Ground-state energy of a 3:1:1 mixture of vortices with Z = 1, 8 and 12 in 2 dimensions

Classical vortices of the species P, Q and R, with charges Z = 1, 8 and 12, fill a plane in the proportions 3:1:1. The pair energy is −Z_i Z_j ln r. A rigid background of charge density −1 neutralizes them, so a formula unit takes the area 23. Bound E₀, the infimum of the energy per formula unit P₃QR over all periodic arrangements, with any cell.

Bounds are rounded outwards (lower ones down, upper ones up). Gaps and other differences come from the printed bounds.

Spread each charge over a disc of radius a. That can only lower the repulsions, and the smeared system's field energy is nonnegative. Undoing the self-energy and the change in the background's attraction leaves (Z²/2)(ln a − 1/4) − πZa²/4 per particle (Onsager, Lieb and Narnhofer). With one radius for all, the best area is ΣZ²/ΣZ = 211/23, so a = 1.709 and E₀ ≥ −22.60 (bounds use the unrounded a). It's better to let each cover just the background that it neutralizes, which gives Z²(½ ln a − 3/8):
species | a | bound per particle | number
P | 0.56419 | −0.66119 | 3
Q | 1.5958 | −9.04462 | 1
R | 1.9544 | −5.75364 | 1
The sum is E₀ ≥ −16.782.

Neutral crystals can coexist as thick slabs, and their energies add. The table gives Ewald energies per particle. It has the pure crystals and the best compounds tried (overall or for this composition), whose free parameters are tuned within a range.
formula | structure type | if unmixed | change | value, at most
P | triangular | – | – | −0.66055
Q | triangular | – | – | −9.00469
R | triangular | – | – | −5.66381
P₂R | centred honeycomb | −2.32830 | 0.00087 | −2.32743
P₄R | squares in squares | −1.66120 | 4×10⁻⁵ | −1.66116
P₆Q | triangles in triangles | −1.85257 | −0.0044 | −1.85699
P₆R | triangles in triangles | −1.37530 | −0.0018 | −1.37711
The lowest combination with the right composition is (1/2) Q + R + (1/2) P₆Q, with E ≤ −16.6656. Here P₆Q is p6mm with a = 4.021, Q at (0, 0), P at (0.422, 0.844). This state is 0.1164 above the better smearing bound. Overlaps account (from unrounded values) for 0.1% (P–P), 0.6% (P–Q), 2.2% (Q–Q) and 9.7% (R–R), and field energy for the rest.

More generally, replace each pair energy by a smooth h_ij(r) that is no larger. If the matrix of Fourier transforms ĥ_ij(k) is positive semidefinite, the sum of h over all pairs and self-pairs is a sum of squares over k, so keeping k = 0 alone gives E₀ ≥ [Σ n_i n_j ∫(h_ij − v_ij)/23 − Σ n_i h_ii(0)]/2, where n = 3, 1, 1 and v_ij is the true pair energy. A semidefinite program takes h_ij as a Gaussian-smoothed pair energy plus a polynomial in r² times a Gaussian, and interval arithmetic verifies it. Its dual is the relaxed optimum, a set of neighbour shells (uncertified, and counted only above 0.02 neighbours) that no crystal need have. The uniform discs aren't among these functions, which is why a low degree can do worse. The table has the nearest shell of the pairs with R. Gaps are relative to ΣZ² = 211, the coupling of a formula unit.
method | R around P | R around Q | R around R | lower bound | gap | seconds (per Gaussian width)
one radius | – | – | – | −22.60 | 2.8% | –
own radii | – | – | – | −16.782 | 0.055% | –
degree 3 | – | – | – | −17.595 | 0.44% | 0.3
degree 7 | 1.49 at 2.45 | 0.22 at 3.47 | 4.97 at 3.81 | −16.802 | 0.065% | 0.9
degree 15 | 1.66 at 2.43 | 0.91 at 3.45 | 3.88 at 3.81 | −16.7534 | 0.042% | 1.6
degree 25 | 1.66 at 2.43 | 2.11 at 3.45 | 2.74 at 3.80 | −16.7517 | 0.041% | 3.5
So −16.7517 ≤ E₀ ≤ −16.6656. For comparison, Q has 6 Q around Q at 3.04; R has 6 R around R at 3.72; P₆Q has 2 P around P at 1.07, 2 Q around P at 2.08 and 6 Q around Q at 4.02.

Do the species mix? For one species with Z = 1 at density 1, the same method proves an energy ε of at least −0.66055872 per particle. By scaling, a fully separated state, whatever its crystals, has E ≥ Σ n Z²(ε + ¼ ln Z) ≥ −16.6502, and the pure crystals above give E ≤ −16.6501. The combination above is lower, so mixing saves between 0.0154 and 0.1016 per formula unit.